A one-dimensional cluster A₂B with contact forces

The real line holds two bosons A of mass 3 and one particle B of mass 1. H = Σpᵢ²/2mᵢ + Σgᵢⱼδ(xᵢ − xⱼ) over three pairs (ħ = 1), where g(AA) = −1 and g(AB) = −1. Is A₂B stable, and where is the bottom E of its spectrum?

Decimal bounds, including those on the margin of stability, are rounded outwards (lower ones down, upper ones up). Percentages come from the printed bounds.

A pair of reduced mass μ has the cusp exp(−κ|x|), with κ = −μg: κ(AA) = 1 × 3/2 = 3/2 and κ(AB) = 1 × 3/4 = 3/4. So A₂ is bound at −½ × 3/2 × 1 = −3/4 and AB is bound at −½ × 3/4 × 1 = −3/8.

Hall–Post: the internal kinetic energy is the sum of the pairs' relative ones with weights (mᵢ + mⱼ)/7, and each weight divides that pair's energy. That gives E ≥ −(3/4)/(6/7) − 2 × (3/8)/(4/7) = −35/16 = −2.1875.

Barta: E is at least the least Hψ/ψ of any positive ψ. The product ψ of the three cusps cancels every δ, and decays in each gap at the rate a = Σκ of the pairs spanning it. With vᵢ = −∂ᵢ ln ψ/mᵢ, the two orderings up to reflection have
ordering | a | v | Hψ/ψ = −Σ½mv² | probability
AAB | 9/4, 3/2 | −3/4, 1/4, 3/2 | −27/32 − 3/32 − 9/8 = −33/16 | 3/4
ABA | 9/4, 9/4 | −3/4, 0, 3/4 | −27/32 − 27/32 = −27/16 | 1/4
The least value, in AAB, proves E ≥ −33/16 = −2.0625. The probabilities go as 1/Πa, halved for ABA with no separate mirror image, and averaging gives E ≤ −63/32 ≤ −1.9687.

The v need not be a gradient. Squaring ∂ᵢ + mᵢvᵢ proves E ≥ −max Σ½mv² whenever the separation speeds of two neighbours, before and after their exchange, add up to at least −2g: 2 for AA and 2 for AB. The optimum rounds to this, with v reversed and negated in mirror images.
ordering | v | Σ½mv²
AAB | −0.74, 0.26, 1.45 | 1.97405
ABA | −0.81, 0, 0.81 | 1.9683
In AAB, for instance, AA has 2 × 1 = 2 and AB has 1.19 + 0.81 = 2 with ABA. Hence E ≥ −1.97405.

For an upper bound, let the rate in a gap depend freely on the two groups that it separates: a = 2.3 for A–AB and 1.5 for B–A₂.
ordering | probability | v | Σ½mv² | contacts Σga
AAB | 0.7541 | −23/30, 4/15, 1.5 | 2.113 | −2.3 − 1.5 = −3.8
ABA | 0.2459 | −23/30, 0, 23/30 | 1.763 | −2.3 − 2.3 = −4.6
The unrounded entries give E ≤ −1.9694, and sums of 3, 8 and 24 such functions, with identical particles told apart and then symmetrized, give −1.9704, −1.9708 and −1.9709 (0.53 s).

Against E ≤ −1.9709, relative gaps are 11% for Hall–Post, 4.6% for Barta and 0.096% for the unrounded v, whose bound is −1.9728 (6 ms). Uncertified, the optimum's multipliers (and the trial state) give probability 0.771 (0.762) to AAB and 0.229 (0.238) to ABA, while ⟨δ⟩ is 1.71 (1.72) for AA and 1.12 (1.11) for AB.

Thresholds are −3/4 for B + A₂ and −3/8 for A + AB. So A₂B is stable, by at least 1.2209 and at most 1.2228, against B + A₂.